Quantum Max Cut on a graph with 14 vertices and 30 edges

On 14 qubits, hᵢⱼ = (1 − SWAPᵢⱼ)/2 projects on a singlet. Bound the top eigenvalue λ of Σ hᵢⱼ over the 30 edges 1–2, 1–5, 1–7, 2–3, 2–10, 2–11, 2–12, 3–4, 3–9, 3–10, 3–12, 4–5, 4–7, 5–6, 5–8, 5–14, 6–7, 6–11, 7–8, 7–14, 8–9, 9–10, 9–12, 9–13, 10–11, 10–13, 11–12, 11–13, 12–13, 13–14.

Bounds are rounded outwards (lower ones down, upper ones up). Percentages come from the printed bounds, and the share of λ that the matching achieves is rounded down.

Any state's score bounds λ from below. A maximum cut, {1,4,6,8,10,12,14} | {2,3,5,7,9,11,13}, misses 2–3, 2–11, 3–9, 9–13, 11–13, and scores 25/2 as a product state. Singlets on the matching 1–2, 3–4, 5–14, 6–11, 7–8, 9–12, 10–13 leave 1/4 on the other edges, and score 7 + 23/4 = 12.75.

From above, a star of d edges has Σh ≤ (d+1)/2, so the positive parts of 2⟨h⟩ − 1 form a fractional matching. Its dual, yᵢ + yⱼ ≥ 1 with y = 1/2 on every vertex, gives λ ≤ (30 + 7)/2 = 18.5.

Squares of Hermitian operators are nonnegative, and expand by h² = h and {hᵢⱼ, hᵢₖ} = (hᵢⱼ + hᵢₖ − hⱼₖ)/2. Images are under the 40 symmetries generated by (5 7), (3 11)(4 6)(8 14)(9 13), (10 12) and (1 4)(2 3)(6 8)(9 11).
  (5 − 3h₁,₂ − 2(h₁,₅ + h₁,₇))² = 25 − 15h₁,₂ − 11(h₁,₅ + h₁,₇) − 3(h₂,₅ + h₂,₇) − 2h₅,₇, weight 3, 5 images
  (7 − 3(h₁,₂ + h₂,₁₀ + h₂,₁₂) − 2(h₂,₃ + h₂,₁₁))² = 49 − 18(h₁,₂ + h₂,₁₀ + h₂,₁₂) − 13(h₂,₃ + h₂,₁₁) − 3(h₁,₃ + h₁,₁₁ + h₃,₁₀ + h₃,₁₂ + h₁₀,₁₁ + h₁₁,₁₂) − 4.5(h₁,₁₀ + h₁,₁₂ + h₁₀,₁₂) − 2h₃,₁₁, weight 5, 5 images
  (3 − (h₁,₅ + h₄,₅ + h₅,₆ + h₅,₈ + h₅,₁₄))² = 9 − 3(h₁,₅ + h₄,₅ + h₅,₆ + h₅,₈ + h₅,₁₄) − 0.5(h₁,₄ + h₁,₆ + h₁,₈ + h₁,₁₄ + h₄,₆ + h₄,₈ + h₄,₁₄ + h₆,₈ + h₆,₁₄ + h₈,₁₄), weight 34, 2 images
  (3 − (h₂,₁₀ + h₃,₁₀ + h₉,₁₀ + h₁₀,₁₁ + h₁₀,₁₃))² = 9 − 3(h₂,₁₀ + h₃,₁₀ + h₉,₁₀ + h₁₀,₁₁ + h₁₀,₁₃) − 0.5(h₂,₃ + h₂,₉ + h₂,₁₁ + h₂,₁₃ + h₃,₉ + h₃,₁₁ + h₃,₁₃ + h₉,₁₁ + h₉,₁₃ + h₁₁,₁₃), weight 5, 2 images
The weighted sum is ≥ 0, with constant 5×3×25 + 5×5×49 + 2×34×9 + 2×5×9 = 2302. Dropping non-edges, each coefficient of −h should reach 135:
  1–2, 3–4, 6–11, 8–9, 13–14: 3×15 + 5×18 = 135
  10 edges like 1–5: 3×11 + 34×3 = 135
  2–3, 2–11, 3–9, 9–13, 11–13: 2×5×13 + 2×5×0.5 = 135
  10 edges like 2–10: 5×18 + 3×5×3 = 135
So λ ≤ 2302/135 < 17.0519.

Diagonalization certifies 15.5258 ≤ λ ≤ 15.5259. Measured from the lower end, the stars are 19% off and these squares 9.8%. At level k of a hierarchy, a semidefinite program finds the best sum of squares of degree-k polynomials in Paulis or swaps:
  Pauli level 1 (14 moments): λ ≤ 22.9496, 48% off
  swap level 1 (223 moments): λ ≤ 15.8727, 2.2% off
  Pauli level 2 (223 moments, 0.2 s): λ ≤ 15.6446, 0.77% off

Uncertified ⟨h⟩ at swap level 1 (in brackets, the top eigenstate), for one edge of each symmetry class: 0.72 (0.77) on 1–2, 0.57 (0.55) on 1–5, 0.28 (0.12) on 2–3, 0.52 (0.55) on 2–10.

Total spin 7 scores 0. For each lower total spin S, the top eigenvalue, and its bound from swap level 1 with ⟨hS²⟩ = S(S+1)⟨h⟩ imposed:
  S = 6, irrep [13,1], dimension 14 − 1 = 13: x/2 ≈ 3.851, where x² − 9x + 10 = 0; bound 3.967
  S = 5, irrep [12,2], dimension 91 − 14 = 77: 7.421; bound 7.667
  S = 4, irrep [11,3], dimension 364 − 91 = 273: 10.231; bound 10.629
  S = 3, irrep [10,4], dimension 1001 − 364 = 637: 12.636; bound 12.942
  S = 2, irrep [9,5], dimension 2002 − 1001 = 1001: 14.213; bound 14.609
  S = 1, irrep [8,6], dimension 3003 − 2002 = 1001: 15.111; bound 15.650
  S = 0, irrep [7,7], dimension 3432 − 3003 = 429: 15.526; bound 15.767
Only S = 0 and 1 have bounds reaching λ.

By the printed squares alone, the matching achieves 12.75/17.0519 ≥ 74.7% of λ.